Replacing the long-range repulsion in the nonatetraenyl radical by a short-range lower bound

The molecule is C₉H₁₁, with the SMILES [CH2]C=CC=CC=CC=C. Its nine carbons, numbered in that order, have one π orbital each, and the eight bonds are 1–2–…–9. The Hamiltonian is H = −t Σ hᵢⱼ + U Σ nᵢ↑nᵢ↓ + Σ Vᵢⱼ(nᵢ − 1)(nⱼ − 1), where hᵢⱼ = Σσ (c†ᵢσ cⱼσ + h.c.) hops along a bond. Here t = 2.4 eV and U = 11.13 eV. The geometry is idealized as flat, with bonds of 1.4 Å and 120° angles; 1–2–3–4, 2–3–4–5, 3–4–5–6, 4–5–6–7, 5–6–7–8 and 6–7–8–9 are trans. The last sum has each pair of atoms once. At r Å apart, Vᵢⱼ is the Mataga–Nishimoto form U/(1 + Ur/14.4) rounded to 0.01 eV, which at the shortest distances gives 5.35 eV at 1.40 Å, 3.87 eV at 2.425 Å and 2.88 eV at 3.70 Å.

E₀ is the lowest energy of this finite Pariser–Parr–Pople model with nine π electrons. How much of the repulsion can a short-range model keep, while staying below it as an operator?

Bounds are rounded outwards (lower ones down, upper ones up), and the uniform repulsion W is rounded down. Errors come from the printed numbers.

Up to one-body terms the repulsion is ½Σᵢⱼ Vᵢⱼnᵢnⱼ, with Vᵢᵢ = U. Its rows for inequivalent atoms are:
atom 1: 11.13, 5.35, 3.87, 2.88, 2.34, 1.95, 1.68, 1.47, 1.31
atom 2: 5.35, 11.13, 5.35, 3.87, 2.88, 2.34, 1.95, 1.68, 1.47
atom 3: 3.87, 5.35, 11.13, 5.35, 3.87, 2.88, 2.34, 1.95, 1.68
atom 4: 2.88, 3.87, 5.35, 11.13, 5.35, 3.87, 2.88, 2.34, 1.95
atom 5: 2.34, 2.88, 3.87, 5.35, 11.13, 5.35, 3.87, 2.88, 2.34

Put xᵢ = nᵢ − 1, so that Σxᵢ = 0; all eigenvalues below are on such neutral vectors. If V − W is positive semidefinite on them, dropping ½x·(V − W)x can only lower the energy. This is Onsager's argument, and it leaves the repulsion W and a one-body potential. The simpler model's ground state, tried in the full H, also gives an upper bound. A uniform on-site W can be as large as V's least eigenvalue, 4.980 eV, whose charge pattern is (0.06, −0.19, 0.34, −0.46, 0.51, −0.46, 0.34, −0.19, 0.06). With W = 4.98 eV, the dropped term's mean in H's numerical ground state is spread over V's eigenvectors as follows.

eigenvalue v | ⟨x²⟩ along it | ½(v − 4.98)⟨x²⟩
4.980 | 0.5190 | 0.000
5.022 | 0.4854 | 0.010
5.232 | 0.4380 | 0.055
5.678 | 0.4073 | 0.142
6.577 | 0.3063 | 0.245
8.032 | 0.1766 | 0.269
11.161 | 0.0988 | 0.305
16.588 | 0.0355 | 0.206

A small semidefinite program then chooses, for each of three ranges, a W that is positive semidefinite on neutral vectors and makes that mean nearly least, and V − W ⪰ 0 is checked exactly after rounding. The table has one entry of each symmetry class where some W isn't 0.

atom or pair | V | W on-site | W up to one bond | W up to two bonds
1 | 11.13 | 6.78 | 7.97 | 8.75
2 | 11.13 | 4.19 | 7.55 | 7.90
3 | 11.13 | 5.26 | 5.15 | 7.51
4 | 11.13 | 4.85 | 5.63 | 6.82
5 | 11.13 | 5.05 | 7.03 | 7.10
1–2 | 5.35 | 0 | 2.24 | 2.61
2–3 | 5.35 | 0 | 0.79 | 2.04
3–4 | 5.35 | 0 | 0.28 | 1.49
4–5 | 5.35 | 0 | 1.12 | 1.41
1–3 | 3.87 | 0 | 0 | 1.10
2–4 | 3.87 | 0 | 0 | 0.41
3–5 | 3.87 | 0 | 0 | 0.50
4–6 | 3.87 | 0 | 0 | 0.39

Each interacting model's energy is certified by Barta's inequality in Lieb's cone of spin-reflection-positive states, in about 0.03 s. The best determinant found gives −13.292 eV, which is 1.766 eV above the last row's upper bound. Errors are measured from that bound, as shares of this correlation energy.

W | largest eigenvalue of V − W | dropped term's mean in H's state | Σ⟨nᵢ↑nᵢ↓⟩ in the simpler model | E₀ ≥ | E₀ ≤ | lower bound's error
none (Hartree) | 16.59 | 7.376 | 2.20 | −25.507 | −11.764 | 592%
uniform on-site | 11.61 | 1.232 | 1.42 | −16.473 | −14.816 | 80%
on-site | 11.39 | 1.023 | 1.38 | −16.235 | −14.855 | 67%
up to one bond | 8.18 | 0.645 | 1.33 | −15.761 | −14.988 | 40%
up to two bonds | 4.62 | 0.206 | 1.26 | −15.274 | −15.049 | 12%
all of V | 0.00 | 0.000 | 1.23 | −15.059 | −15.058 | –

Cutting V off in the fluctuations x, while keeping the one-body potential, isn't safe. Taking U alone or U and the bonds' Vᵢⱼ as W leaves least eigenvalues of −6.15 and −7.00 eV in V − W, and gives energies of about −10.226 and −15.032 eV, both above E₀.